Quantum Max Cut on a graph with 10 vertices and 18 edges

On 10 qubits, hᵢⱼ = (1 − SWAPᵢⱼ)/2 projects on a singlet. Bound the top eigenvalue λ of Σ hᵢⱼ over the 18 edges 1–2, 1–5, 1–10, 2–3, 2–10, 3–4, 3–10, 4–5, 4–10, 5–6, 5–9, 6–7, 6–10, 7–8, 7–10, 8–9, 8–10, 9–10.

Bounds are rounded outwards (lower ones down, upper ones up). Percentages come from the printed bounds, and the share of λ that the matching achieves is rounded down.

Any state's score bounds λ from below. A maximum cut, {1,3,4,6,8,9} | {2,5,7,10}, misses 2–10, 3–4, 7–10, 8–9, and scores 14/2 as a product state. Singlets on the matching 1–2, 3–4, 5–9, 6–10, 7–8 leave 1/4 on the other edges, and score 5 + 13/4 = 8.25.

From above, a star of d edges has Σh ≤ (d+1)/2, so the positive parts of 2⟨h⟩ − 1 form a fractional matching. Its dual, yᵢ + yⱼ ≥ 1 with y = 1/2 on every vertex, gives λ ≤ (18 + 5)/2 = 11.5.

Squares of Hermitian operators are nonnegative, and expand by h² = h and {hᵢⱼ, hᵢₖ} = (hᵢⱼ + hᵢₖ − hⱼₖ)/2. Images are under the 8 symmetries generated by (6 9)(7 8), (1 4)(2 3) and (1 6)(2 7)(3 8)(4 9).
  (10 − 6h₁,₂ − 7h₂,₃ − 4h₂,₁₀)² = 100 − 51h₁,₂ − 56h₂,₃ − 38h₂,₁₀ − 21h₁,₃ − 12h₁,₁₀ − 14h₃,₁₀, weight 2, 4 images
  (5 − 2(h₁,₅ + h₄,₅ + h₅,₆ + h₅,₉))² = 25 − 10(h₁,₅ + h₄,₅ + h₅,₆ + h₅,₉) − 2(h₁,₄ + h₁,₆ + h₁,₉ + h₄,₆ + h₄,₉ + h₆,₉), weight 23
  (5 − 2(h₁,₁₀ + h₄,₁₀ + h₆,₁₀ + h₉,₁₀))² = 25 − 10(h₁,₁₀ + h₄,₁₀ + h₆,₁₀ + h₉,₁₀) − 2(h₁,₄ + h₁,₆ + h₁,₉ + h₄,₆ + h₄,₉ + h₆,₉), weight 8
  (3 − 2(h₁,₂ + h₁,₁₀ + h₂,₁₀))² = 9 − 6(h₁,₂ + h₁,₁₀ + h₂,₁₀), weight 21, 4 images
The weighted sum is ≥ 0, with constant 4×2×100 + 23×25 + 8×25 + 4×21×9 = 2331. Dropping non-edges, each coefficient of −h should reach 230:
  1–2, 3–4, 6–7, 8–9: 2×51 + 21×6 = 228, short by 2 each
  1–5, 4–5, 5–6, 5–9: 23×10 = 230
  1–10, 4–10, 6–10, 9–10: 2×12 + 8×10 + 21×6 = 230
  2–3, 7–8: 2×2×56 = 224, short by 6 each
  2–10, 3–10, 7–10, 8–10: 2×38 + 2×14 + 21×6 = 230
Since h ≤ 1, λ ≤ (2331 + 20)/230 < 10.2218.

Diagonalization certifies 9.27651 ≤ λ ≤ 9.27652. Measured from the lower end, the stars are 24% off and these squares 10%. At level k of a hierarchy, a semidefinite program finds the best sum of squares of degree-k polynomials in Paulis or swaps:
  Pauli level 1 (12 moments): λ ≤ 12.7153, 37% off
  swap level 1 (119 moments): λ ≤ 9.4718, 2.1% off
  Pauli level 2 (119 moments): λ ≤ 9.3319, 0.60% off
  swap level 1 plus products of two edges (398 moments, 0.4 s): λ ≤ 9.27652, <0.001% off

Uncertified ⟨h⟩ at swap level 1 (in brackets, the top eigenstate), for one edge of each symmetry class: 0.61 (0.38) on 1–2, 0.58 (0.60) on 1–5, 0.53 (0.60) on 1–10, 0.73 (0.93) on 2–3, 0.28 (0.28) on 2–10. The relaxation puts 4.015 on the 10 pairs within {1,2,3,4,10}, where a total spin ≥ 1/2 allows (5 − 1)(5 + 3)/8 = 4. That constraint with its symmetry images gains almost nothing.

Total spin 5 scores 0. For each lower total spin S, the top eigenvalue, and its bound from swap level 1 with ⟨hS²⟩ = S(S+1)⟨h⟩ imposed:
  S = 4, irrep [9,1], dimension 10 − 1 = 9: x/2 ≈ 4.564, where x³ − 17x² + 85x − 120 = 0; bound 4.565
  S = 3, irrep [8,2], dimension 45 − 10 = 35: 7.061; bound 7.071
  S = 2, irrep [7,3], dimension 120 − 45 = 75: 8.173; bound 8.379
  S = 1, irrep [6,4], dimension 210 − 120 = 90: 9.277; bound 9.345
  S = 0, irrep [5,5], dimension 252 − 210 = 42: 9.104; bound 9.326
Only S = 0 and 1 have bounds reaching λ.

By the printed squares alone, the matching achieves 8.25/10.2218 ≥ 80.7% of λ.